Bounds on the pair-binding energy of a nine-site piece of the triangular lattice in the attractive Hubbard model

The sites, with one orbital each, lie on a triangular grid:

 1   2   3       4
       5   6   7   8
                 9

The 12 nearest-neighbour bonds are 1–2–3, 5–6–7–8–9, 2–5, 3–5, 3–6, 4–7, 4–8 and 7–9. The Hamiltonian is H = −t Σ hᵢⱼ + U Σ nᵢ↑nᵢ↓, where hᵢⱼ = Σσ (c†ᵢσ cⱼσ + h.c.) hops along a bond. Here t = 1 and U = −6, so energies are in units of t.

E(N) is the lowest energy of this finite lattice model with N electrons and any spin. We bound Δ = E(10) + E(8) − 2E(9).

Bounds are rounded outwards (lower ones down, upper ones up). Differences and percentages come from the printed numbers.

The one-electron levels are −2.8964, −2.4288, −0.7663, 0, 0.2914, 1, 1.2126, 1.5343 and 2.0532, so nine free electrons leave an open shell, with one in the orbital at 0.2914. Site by site, the frontier orbital is (0.56, −0.16, −0.26, −0.14, −0.26, 0.49, 0.37, −0.33, −0.14) at 0.2914.

energy | N = 8 | N = 9 | N = 10 | second difference
free electrons | −12.1830 | −11.8916 | −11.6002 | 0.0000
least interaction energy | −24 | −24 | −30 | −6
best determinant found (upper bounds) | −27.594 | −28.925 | −33.308 | −3.052
Lanczos vector (upper bounds) | −28.719 | −30.175 | −34.455 | −2.824

The Lanczos vectors have spins 0, 1/2 and 0. To prove Δ < 0, a lower bound on E(9) must exceed the mean of its neighbours' upper bounds, −31.587. For each N we minimize ⟨H⟩ over moments for which ⟨A†B⟩ is a positive semidefinite matrix and ⟨A†(Σnᵢ − N)⟩ = 0, averaging over the four permutations of the sites that preserve H, and verify the dual solution in interval arithmetic. For N = 9 every multiplet has a member with total Sᶻ = ½, so that is fixed too. Rung 0 draws A and B from 1, cᵢσ, nᵢ, nᵢ↑nᵢ↓, cᵢ↑cᵢ↓ and the spins Sᵢ, and each later rung adds a family, all together with adjoints, spin-rotated images and i ↔ j.

rung | added | most moments | seconds | E(8) ≥ | E(9) ≥ | E(10) ≥ | Δ ≥ | Δ ≤
0 | – | 314 | 0.1 | −36.183 | −35.892 | −41.601 | −17.434 | 8.610
1 | nᵢ↓cᵢ↑ on the 9 sites | 448 | 0.2 | −29.723 | −31.501 | −35.482 | −4.855 | −0.172
2 | c†ⱼ↓cᵢ↑cᵢ↓ on the 12 bonds | 984 | 0.9 | −29.536 | −31.106 | −35.163 | −4.349 | −0.962
3 | nᵢcⱼ↑ on the 12 bonds | 1768 | 3.0 | −28.929 | −30.621 | −34.618 | −3.197 | −1.932
4 | c†ᵢσ cⱼσ′ and cᵢσ cⱼσ′ on the 12 bonds | 2434 | 6.7 | −28.925 | −30.603 | −34.616 | −3.191 | −1.968
5 | c†ₖ↓cᵢ↑cᵢ↓ on the 9 pairs i, k two bonds apart | 3163 | 13 | −28.873 | −30.518 | −34.577 | −3.100 | −2.138
6 | nᵢcₖ↑ on the 9 pairs i, k two bonds apart | 3876 | 25 | −28.843 | −30.460 | −34.549 | −3.042 | −2.254

Rung 1 is the first to prove Δ < 0, so no chemical potential makes N = 9 the ground state. Moving one electron between two separate copies that hold 9 each lowers their total energy by 2.254 to 3.042. Rung 6 shows that the determinants' −3.052 is too low. The last brackets on the three energies are 0.124, 0.285 and 0.094 wide, which makes that on Δ 0.788 wide, or 28% of the trial states' |Δ|.

Rung 4 gives these bounds when it is told less about the sector. With only the mean number fixed, it admits an equal mixture of 8 and 10 electrons, so no list of operators could prove Δ < 0.

rung 4 with | E(8) ≥ | E(9) ≥ | E(10) ≥ | Δ ≥ | Δ ≤
no condition on Sᶻ | −28.925 | −31.825 | −34.616 | −3.191 | 0.476
only ⟨Σnᵢ⟩ = N | −28.927 | −31.826 | −34.616 | −3.193 | 0.478

These are some of the last rung's uncertified moments, with the symmetry-averaged trial states' in brackets.

moment | N = 8 | N = 9 | N = 10
⟨n₁⟩ | 1.089 (1.007) | 1.408 (1.553) | 1.759 (1.821)
⟨n₂⟩ | 0.958 (0.969) | 0.921 (0.792) | 1.003 (0.985)
⟨n₃⟩ | 0.603 (0.591) | 0.643 (0.609) | 0.733 (0.714)
⟨n₄⟩ | 1.208 (1.358) | 1.391 (1.508) | 1.496 (1.515)
⟨n₆⟩ | 0.991 (0.911) | 1.159 (1.173) | 1.444 (1.552)
⟨n₇⟩ | 0.713 (0.644) | 0.830 (0.723) | 0.691 (0.595)
⟨n₈⟩ | 0.625 (0.572) | 0.616 (0.526) | 0.647 (0.588)
Σ⟨nᵢ↑nᵢ↓⟩ | 3.376 (3.373) | 3.591 (3.529) | 4.425 (4.422)

Around other electron numbers, rung 4 gives:

N | E(N) ≥ | E(N) ≤ | Δ ≥ | trial Δ | Δ ≤
5 | −18.363 | −18.095 | – | – | –
6 | −22.889 | −22.741 | 2.392 | 3.140 | 3.436
7 | −24.727 | −24.247 | −3.320 | −2.966 | −2.006
8 | −28.925 | −28.719 | 2.108 | 3.016 | 3.428
9 | −30.603 | −30.175 | −3.191 | −2.824 | −1.968
10 | −34.616 | −34.455 | 2.427 | 3.309 | 3.631
11 | −35.880 | −35.426 | −3.546 | −3.234 | −2.326
12 | −39.782 | −39.631 | 2.575 | 3.406 | 3.708
13 | −40.807 | −40.430 | – | – | –